Cutting planes from counting electrons and coupling spins: one N=O bond and one lone pair of the cation [NH3+]N=O with its N2–O bond stretched to 2.00 Å

The cation H₃N₂O⁺ (SMILES [NH3+]N=O, with its heavy atoms numbered from the left), with its N2–O bond stretched from 1.12 to 2.00 Å. Its heavy atoms lie in the xy plane. We keep 6 electrons in 5 atom-centred combinations of RHF/6-31G* orbitals, and freeze the other 18. They are 1 = p(N2→O), 2 = p(O→N2), 3 = p(O), 4 = pz(N2), 5 = pz(O).

H = Σ h_pq E_pq + ½ Σ (pq|rs)(E_pq E_rs − δ_qr E_ps), where E_pq = a_p†a_q + b_p†b_q, and a and b annihilate up and down electrons. Our bounds are for this finite model, defined by these rounded integrals, with h_pq = h_qp, (pq|rs) = (qp|rs) = (rs|pq) and all others zero. All energies are in millihartree.
h11 = −2680, h22 = −3581, h33 = −3523, h44 = −2476, h55 = −3453, h12 = −82, h13 = −5, h23 = −5, h45 = 13
(11|11) = 751, (11|22) = 327, (11|33) = 288, (11|44) = 644, (11|55) = 289, (22|22) = 815, (22|33) = 734, (22|44) = 278, (22|55) = 712, (33|33) = 823, (33|44) = 252, (33|55) = 718, (44|44) = 700, (44|55) = 255, (55|55) = 773
(12|12) = 7, (13|13) = 1, (14|14) = 42, (15|15) = 1, (23|23) = 43, (24|24) = 1, (25|25) = 42, (35|35) = 40, (45|45) = 2
(11|12) = −4, (11|45) = −9, (22|12) = −9, (22|13) = 1, (22|23) = 2, (22|45) = −9, (33|12) = −12, (33|13) = 2, (33|23) = 2, (33|45) = −11, (44|12) = −9, (44|13) = 1, (44|23) = 1, (44|45) = −13, (55|12) = −11, (55|13) = 1, (55|23) = 2, (55|45) = −11
(12|45) = 2, (13|23) = −1, (14|15) = 1, (14|24) = −1, (14|25) = 4, (15|24) = 1, (15|25) = −1, (24|25) = 1, (34|35) = −1

How far can a lower bound on the energy E of the lowest singlet be raised by linear inequalities that can be derived by hand, with no new matrix conditions? The variational 2-RDM (two-electron reduced density matrix) lower bound, or bootstrap, is a semidefinite program. Its unknowns are the one- and two-body moments (expectation values), and it minimizes ⟨H⟩ under conditions that the true state meets. The moments that it finds, the minimizer, need not be those of any state. They can be taken real, and averaged over spin rotations and the changes of orbitals' signs that leave H unchanged. We start with the sum rules ⟨N⟩ = 6, ⟨E_pq N⟩ = 6⟨E_pq⟩ and ⟨S²⟩ = 0, and with ⟨O†O⟩ ≥ 0 for every O that removes two electrons (the P condition), adds two (Q) or moves one (G). At each step we try several further conditions, and keep the cheapest that gains at least two thirds as much as the best.

For orbital 1, say, n1 = E11, m1 = 2 − n1, q1 = n1 − 1, S1 is its spin, and z1 and s1 project on zero and single occupation. A configuration lists the number of electrons in each orbital. The upper bound comes from a trial state, here the lowest singlet eigenvector, at −12195.297. Its main configurations, with their weights rounded down, are 11211 80.3%, 20211 8.0%, 02211 6.6%, 11220 1.4%, 02220 1.1%, 20202 1.0%. Numbers are computed in floating point unless they are called proved. Proved bounds are rounded outwards. Unproved energies and gains can be off by 1 in their last digit, as we round them so that they add up. Working uses the printed numbers, an expectation value given without working uses the unrounded moments, and a 0 may be a small number rounded.

Step 1. P, Q and G give −12203.981, which leaves a gap of 8.684. We show a few of the moments, rounded, in units of 10⁻⁴. We mostly pick ones that differ a lot from the trial state's, or that a test below depends on.
moment | meaning | trial state | minimizer
m3 | holes in p(O) | 32 | 1410
q2 | excess electrons in p(O→N2) | −112 | 178
s2 | p(O→N2) singly occupied | 8275 | 7875
q1q2 | excess electrons in p(N2→O) times excess electrons in p(O→N2) | −1692 | −1965
S1·S2 | spin correlation of p(N2→O) and p(O→N2) | −5483 | −5704
S3·S4 | spin correlation of p(O) and pz(N2) | −3 | −972
E21 | an electron from p(N2→O) to p(O→N2) | 6945 | 7060
Against the trial state, the minimizer changes the terms of H that move no electrons by +0.40. Among the others, it saves most on moving an electron from p(N2→O) to p(O→N2) (−2.81), then a pair from p(O) to p(O→N2) (−1.99), then a pair from p(O→N2) to pz(O) (−1.85).

To find the numbered tests, we scan thousands of simple inequalities at the minimizer, and pick a few that it breaks, favouring short ones with a large estimated gain.

(1) An odd number of electrons in p(O) and pz(N2) leaves a net spin. With Y = 2 q1 + 2 q2 − m3 − q4 and T = S3 + S4, Y + 2Tz is odd, so its square is at least 1, and averaging over rotations gives 3Y² + 4T² ≥ 3.
⟨Y²⟩ = ⟨9 + m3 − 4 s1 − 4 s2 + 2 z3 − s4 + 8 q1q2 − 4 q1m3 − 4 q1q4 − 4 q2m3 − 4 q2q4 + 2 m3q4⟩ = 90000 + 1410 − 4(8076) − 4(7875) + 2(144) − 9330 + 8(−1965) − 4(0) − 4(−462) − 4(418) − 4(516) + 2(42) = 1040
⟨T²⟩ = ⟨¾ s3 + ¾ s4 + 2 S3·S4⟩ = ¾(1123) + ¾(9330) + 2(−972) ≈ 5896
⟨3Y² + 4T² − 3⟩ = 3(1040) + 4(5896) − 30000 = −3296, which is impossible. The trial state gives 650. Mixing in 3296/3946 ≈ 84% of the trial state would repair it, so alone it can close at most that much of the gap.

(2) X = q1 + q2, the electrons in p(N2→O) and p(O→N2) less 2, takes integer values, so X² ≥ X.
⟨X⟩ = ⟨q1 + q2⟩ = 250 + 178 = 428
⟨X²⟩ = ⟨2 − s1 − s2 + 2 q1q2⟩ = 20000 − 8076 − 7875 + 2(−1965) = 119
⟨½X(X − 1)⟩ = ½(119) − ½(428) = −154.5, which is impossible. The trial state gives 14.8.

(3) W = 2 S1·S2 + S2·S4 vanishes unless p(O→N2) has an unpaired electron. If only orbital 1 has one too, W ≥ −3/2, and if only 4 has, W ≥ −¾. If both have, W is ¾ in the quartet and −¾ ± ½√3 in the doublets. So, rounding down, W ≥ −(13/8) s2.
⟨(13/8) s2 + 2 S1·S2 + S2·S4⟩ = (13/8)(7875) + 2(−5704) + (−1795) ≈ −406, which is impossible. The trial state gives 129. So alone it can close at most 406/535 ≈ 76% of the gap.

A condition's cost is its number of Lagrange multipliers: one for an equation or inequality, and r(r + 1)/2 for each spin block with r rows, which makes 1000 for P, Q and G. Its gain is the rise in the bound when we add it and solve again.
condition | cost | gain
(1) alone | 1 | 0.252
(2) alone | 1 | 0.412
(3) alone | 1 | 0.199
(2) for every choice of orbitals | 10 | 0.460
(1) for every choice of orbitals | 60 | 0.252
(3) for every choice of orbitals | 60 | 0.385
We keep (2) alone, and the gap falls to 8.272.

Step 2.
moment | meaning | trial state | minimizer
q5 | excess electrons in pz(O) | −44 | 620
m3q5 | holes in p(O) times excess electrons in pz(O) | 14 | 959
S1·S2 | spin correlation of p(N2→O) and p(O→N2) | −5483 | −5859
S3·S4 | spin correlation of p(O) and pz(N2) | −3 | −653
E21 | an electron from p(N2→O) to p(O→N2) | 6945 | 7123

(4) An odd number of electrons in p(O) and pz(N2) leaves a net spin. With Y = m3 − q4 − 2 q5 and T = S3 + S4, Y + 2Tz is odd, so 3Y² + 4T² ≥ 3.
⟨Y²⟩ = ⟨5 + m3 + 2 z3 − s4 − 4 s5 − 2 m3q4 − 4 m3q5 + 4 q4q5⟩ = 50000 + 1161 + 2(155) − 9308 − 4(8667) − 2(−124) − 4(959) + 4(−749) = 911
⟨T²⟩ = ⟨¾ s3 + ¾ s4 + 2 S3·S4⟩ = ¾(852) + ¾(9308) + 2(−653) = 6314
⟨3Y² + 4T² − 3⟩ = 3(911) + 4(6314) − 30000 = −2011, which is impossible. The trial state gives 216.

(5) X = q4 + q5, the electrons in pz(N2) and pz(O) less 2, takes integer values, so X² ≥ X.
⟨X⟩ = ⟨q4 + q5⟩ = 213 + 620 = 833
⟨X²⟩ = ⟨2 − s4 − s5 + 2 q4q5⟩ = 20000 − 9308 − 8667 + 2(−749) = 527
⟨½X(X − 1)⟩ = ½(527) − ½(833) = −153, which is impossible. The trial state gives 19.8.

(6) W = 5 S1·S2 − 3 S1·S4 vanishes unless p(N2→O) has an unpaired electron. If only orbital 2 has one too, W ≥ −15/4, and if only 4 has, W ≥ −¾. If both have, W is ½ in the quartet and −4 or 3 in the doublets. So W ≥ −4 s1.
⟨4 s1 + 5 S1·S2 − 3 S1·S4⟩ = 4(8063) + 5(−5859) − 3(1521) = −1606, which is impossible. The trial state gives 819. So alone it can close at most 1606/2425 ≈ 66% of the gap.

condition | cost | gain
(4) alone | 1 | 0.177
(5) alone | 1 | 0.048
(6) alone | 1 | 0.462
(1) alone | 1 | 0.041
(4), (5) and (6) | 3 | 0.541
(5) for every choice of orbitals | 10 | 0.048
(4) for every choice of orbitals | 30 | 0.177
(6) for every choice of orbitals | 60 | 0.712
(3) for every choice of orbitals | 60 | 0.393
We keep (4), (5) and (6), and the gap falls to 7.731.

Step 3.
moment | meaning | trial state | minimizer
m3 | holes in p(O) | 32 | 1793
s2 | p(O→N2) singly occupied | 8275 | 7482
z3 | p(O) empty | 12 | 127
S3·S4 | spin correlation of p(O) and pz(N2) | −3 | −1204
E54 | an electron from pz(N2) to pz(O) | 3599 | 3942

(7) An odd number of electrons in pz(N2) leaves a net spin. With Y = q4 and T = 2 S3 + S4, Y + 2Tz is odd, so 3Y² + 4T² ≥ 3.
⟨Y²⟩ = ⟨1 − s4⟩ = 10000 − 9323 = 677
⟨T²⟩ = ⟨3 s3 + ¾ s4 + 4 S3·S4⟩ = 3(1539) + ¾(9323) + 4(−1204) ≈ 6793
⟨3Y² + 4T² − 3⟩ = 3(677) + 4(6793) − 30000 = −797, which is impossible. The trial state gives 37.

(8) W = 5 S1·S2 − 3 S2·S5 vanishes unless p(O→N2) has an unpaired electron. If only orbital 1 has one too, W ≥ −15/4, and if only 5 has, W ≥ −¾. If both have, W is ½ in the quartet and −4 or 3 in the doublets. So W ≥ −4 s2.
⟨4 s2 + 5 S1·S2 − 3 S2·S5⟩ = 4(7482) + 5(−5597) − 3(1250) = −1807, which is impossible. The trial state gives 798. So alone it can close at most 1807/2605 ≈ 69% of the gap.

condition | cost | gain
(7) alone | 1 | 0.032
(8) alone | 1 | 0.291
(1) alone | 1 | 0.015
(7) for every choice of orbitals | 20 | 0.032
(8) for every choice of orbitals | 60 | 0.305
(3) for every choice of orbitals | 60 | 0.396
We keep (8) alone, and the gap falls to 7.440.

Step 4.
moment | meaning | trial state | minimizer
m3 | holes in p(O) | 32 | 1770
s2 | p(O→N2) singly occupied | 8275 | 7864
S1·S2 | spin correlation of p(N2→O) and p(O→N2) | −5483 | −5643
S3·S4 | spin correlation of p(O) and pz(N2) | −3 | −1094
E54 | an electron from pz(N2) to pz(O) | 3599 | 3980
Against the trial state, the minimizer changes the terms of H that move no electrons by +2.63. Among the others, it saves most on moving an electron from pz(N2) to pz(O) (−2.93), then an electron from p(N2→O) to p(O→N2) (−2.51), then a pair from p(O→N2) to pz(O) (−1.80).

(9) W = 8 S1·S2 + 3 S2·S4 vanishes unless p(O→N2) has an unpaired electron. If only orbital 1 has one too, W ≥ −6, and if only 4 has, W ≥ −9/4. If both have, W is 11/4 in the quartet and −25/4 or ¾ in the doublets. So W ≥ −(25/4) s2.
⟨(25/4) s2 + 8 S1·S2 + 3 S2·S4⟩ = (25/4)(7864) + 8(−5643) + 3(−1626) = −872, which is impossible. The trial state gives 799. So alone it can close at most 872/1671 ≈ 52% of the gap.

A triangle inequality says that the probabilities of an occupation pattern on three spin orbitals and of its opposite have a nonnegative sum.
condition | cost | gain
(9) alone | 1 | 0.260
(7) alone | 1 | 0.000
(9) for every choice of orbitals | 60 | 0.260
(3) for every choice of orbitals | 60 | 0.105
all triangle inequalities | 240 | 0.004
We keep (9) alone, and the gap falls to 7.180.

One more scan finds no promising inequality that differs much from the earlier tests, so we stop.

Erdahl's T1 condition is ⟨O†O + OO†⟩ ≥ 0 for any sum O of products of three annihilators. The three-body terms cancel. T2 is like T1, but for products of a creator followed by two annihilators. T2′ extends T2 by letting each of its two squares add its own single annihilators, on any of the same orbitals, to O.
These four additions cost 6, and close 17% of the gap. Leaving out each addition in turn would lose 0.406, 0.411, 0.000 and 0.260. So (8) could now be dropped. For comparison, P, Q and G would leave 4.135 with all of T1 at a cost of 875, or 1.547 with all of T2′ at a cost of 10455. On top of all of T2′, our inequalities would add next to nothing.

For the conditions that we kept, the Lagrange multipliers write H as a constant plus terms with nonnegative expectation values (a sum-of-squares certificate, too long to print). Rounding them and the trial state, checking in exact arithmetic and rounding the result outwards proves −12202.478 ≤ E ≤ −12195.297.
Evaluating the certificate in the trial state shows where the remaining gap is, rounded so as to add up: 0.228 in P, 3.265 in Q, 3.117 in G, 0.049 in (2), 0.178 in (4), (5) and (6) and 0.343 in (9). The other condition has under 0.001.